Handy–Bessis bounds for the potential −0.6x⁶ + x⁴ + 1.2x² on −2 < x < 2

A particle is held in −2 < x < 2 by hard walls, where ψ = 0. It has H = ½p² + V, with V = −0.6x⁶ + x⁴ + 1.2x² and ħ = m = 1. V has a local minimum of 0 at x = 0; local maxima of 2.03 at x ≈ ±1.24. Bound the lowest level, E₀.

Bounds, including derived ones, are rounded outwards (lower ones down, upper ones up). Widths and widening factors come from the printed numbers.

The lowest state has no node, so μₜ = ∫xᵗψ dx are the moments of a positive measure. For a test function h, (H − E)h = R with
  R = −0.5h″ + (−0.6x⁶ + x⁴ + 1.2x² − E)h.
At E = E₀, ∫Rψ dx = −σh(−2) − σh(2), where σ = 0.5|ψ′| at x = 2. Taking h = xᵗ for even t gives
  −0.6μₜ₊₆ + μₜ₊₄ + 1.2μₜ₊₂ − Eμₜ − 0.5t(t − 1)μₜ₋₂ + 2σ·2ᵗ = 0
With μ₀ = 1, in terms of E, μ₂, μ₄ and μ₆,
  σ = 0.5E − 0.6μ₂ − 0.5μ₄ + 0.3μ₆
  μ₈ = (−5 + 20E − 24μ₂ − 5Eμ₂ − 14μ₄ + 17μ₆)/3
  μ₁₀ = (−25 + 340E − 498μ₂ − 25Eμ₂ − 310μ₄ − 15Eμ₄ + 247μ₆)/9
  μ₁₂ = (−215 + 4940E − 6378μ₂ − 215Eμ₂ − 5357μ₄ − 75Eμ₄ + 3269μ₆ − 45Eμ₆)/27
  μ₁₄ = (−1525 + 65605E − 900E² − 82326μ₂ − 445Eμ₂ + 225E²μ₂ − 66925μ₄ − 15Eμ₄ + 37747μ₆ − 990Eμ₆)/81

Their Hankel matrix must be positive, also when weighted by 4 − x². For instance,
  μ₄μ₈ − μ₆² = (−5μ₄ + 20Eμ₄ − 24μ₂μ₄ − 5Eμ₂μ₄ − 14μ₄² + 17μ₄μ₆ − 3μ₆²)/3 ≥ 0
Where that fails, some h has R > 0 and is not negative at a wall, which the integral above forbids at E₀. At E = 0.75,
  h = −x⁶ + 6.9x⁴ − 17.2x² + 22.7
  h″ = −30x⁴ + 82.8x² − 34.4
  R = 0.6x¹² − 5.14x¹⁰ + 16.02x⁸ − 21.79x⁶ + 11.885x⁴ − 1.26x² + 0.175
R is positive for −2 < x < 2, with minimum 0.14 at x ≈ ±0.252. As h > 0 too, the local energy E + R/h exceeds E, and E₀ > 0.75 (Barta).
At E = 0.77,
  h = x¹⁰ + 40x⁸ − 2000x⁶ + 12500x⁴ − 30600x² + 39200
  h″ = 90x⁸ + 2240x⁶ − 60000x⁴ + 150000x² − 61200
  R = −0.6x¹⁶ − 23x¹⁴ + 1241.2x¹² − 9452.77x¹⁰ + 28384.2x⁸ − 38700x⁶ + 22855x⁴ − 4398x² + 416
R is positive for −2 < x < 2, with minimum 110 at x ≈ ±1.13. Also h > 0, so E₀ > 0.77.
At E = 1.4,
  h = x⁶ − 16x⁴ + 70x² − 86
  h″ = 30x⁴ − 192x² + 140
  R = −0.6x¹² + 10.6x¹⁰ − 56.8x⁸ + 101x⁶ + 5.4x⁴ − 105.2x² + 50.4
R is positive for −2 < x < 2, with minimum 1.5 at x ≈ ±0.889. Here h(2) = 2, and h changes sign at x ≈ ±1.46. Kept only where h < 0, so that hR < 0, the test function is a trial state of energy below E, so E₀ < 1.4.
At E = 0.83,
  h = −x¹⁰ + 100x⁶ − 590x⁴ + 1457x² − 1760
  h″ = −90x⁸ + 3000x⁴ − 7080x² + 2914
  R = 0.6x¹⁶ − x¹⁴ − 61.2x¹² + 454.83x¹⁰ − 1299.2x⁸ + 1722x⁶ − 1021.9x⁴ + 218.69x² + 3.8
R is positive for −2 < x < 2, with minimum 3.2 at x ≈ ±0.785. Here h(2) = 4, and h changes sign just inside the walls, so E₀ < 0.83.
The table has the best bounds found as more moments are used, each with an exactly checked h. Diagonalization guides the search for E. The interval's width is relative to the first excitation energy, E₁ − E₀ ≈ 1.29.

moments up to | largest parity block | E₀ | width | seconds
x⁶ | 2 | ≥ −17.67 | — | 0.03
x⁸ | 3 | ≥ −9.11 | — | 0.03
x¹⁰ | 3 | [−1.08, 1.62] | 2.1 | 0.04
x¹² | 4 | [0.762, 1.19] | 0.33 | 0.04
x¹⁴ | 4 | [0.776, 0.846] | 0.054 | 0.04
x¹⁶ | 5 | [0.778, 0.825] | 0.036 | 0.04
x²⁰ | 6 | [0.7975, 0.8038] | 0.0049 | 0.04
x²⁴ | 7 | [0.8008, 0.80184] | 8.1×10⁻⁴ | 0.05
x²⁸ | 8 | [0.801425, 0.801463] | 2.9×10⁻⁵ | 0.07
x³² | 9 | [0.8014385, 0.8014426] | 3.2×10⁻⁶ | 0.08
x⁴⁰ | 11 | [0.80144032, 0.80144034] | 1.6×10⁻⁸ | 0.1

With moments up to x¹⁴: leaving out the matrix weighted by 4 − x² widens the interval to [0.762, 0.853], by a factor of 1.3.

Let E* be the lowest level for odd states. With test functions x h, and now μₜ = ∫xᵗ x ψ dx and σ = 0.5x |ψ′| at x = 2,
  R = −0.5h″ − x⁻¹h′ + (−0.6x⁶ + x⁴ + 1.2x² − E)h
  −0.6μₜ₊₆ + μₜ₊₄ + 1.2μₜ₊₂ − Eμₜ − 0.5t(t + 1)μₜ₋₂ + 2σ·2ᵗ = 0
  σ = 0.5E − 0.6μ₂ − 0.5μ₄ + 0.3μ₆
  μ₈ = (−15 + 20E − 24μ₂ − 5Eμ₂ − 14μ₄ + 17μ₆)/3
  μ₁₀ = (−75 + 340E − 558μ₂ − 25Eμ₂ − 310μ₄ − 15Eμ₄ + 247μ₆)/9
At E = 2.06,
  h = x¹² − 10x¹⁰ + 42x⁸ − 166x⁶ + 589x⁴ − 1314x² + 1848.5
  h′ = 12x¹¹ − 100x⁹ + 336x⁷ − 996x⁵ + 2356x³ − 2628x
  h″ = 132x¹⁰ − 900x⁸ + 2352x⁶ − 4980x⁴ + 7068x² − 2628
  R = −0.6x¹⁸ + 7x¹⁶ − 34x¹⁴ + 127.54x¹² − 526.4x¹⁰ + 1641.68x⁸ − 2886.34x⁶ + 2544.36x⁴ − 964.96x² + 134.09
R is positive for −2 < x < 2, with minimum 3.2 at x ≈ ±1.75. Also h > 0, so E* > 2.06.
At E = 2.14,
  h = −x¹² + 10x¹⁰ − 42x⁸ + 160x⁶ − 551x⁴ + 1228x² − 1727
  h′ = −12x¹¹ + 100x⁹ − 336x⁷ + 960x⁵ − 2204x³ + 2456x
  h″ = −132x¹⁰ + 900x⁸ − 2352x⁶ + 4800x⁴ − 6612x² + 2456
  R = 0.6x¹⁸ − 7x¹⁶ + 34x¹⁴ − 123.86x¹² + 496.8x¹⁰ − 1555.92x⁸ + 2772.6x⁶ − 2434.26x⁴ + 809.68x² + 11.78
R is positive for −2 < x < 2, with minimum 1.6 at x ≈ ±1.58. Here h(2) = 1, and h changes sign just inside the walls, so E* < 2.14.
Moments up to x⁴⁰ put E* in [2.09549828, 2.09549830], and E* − E₀ in [1.29405794, 1.29405798].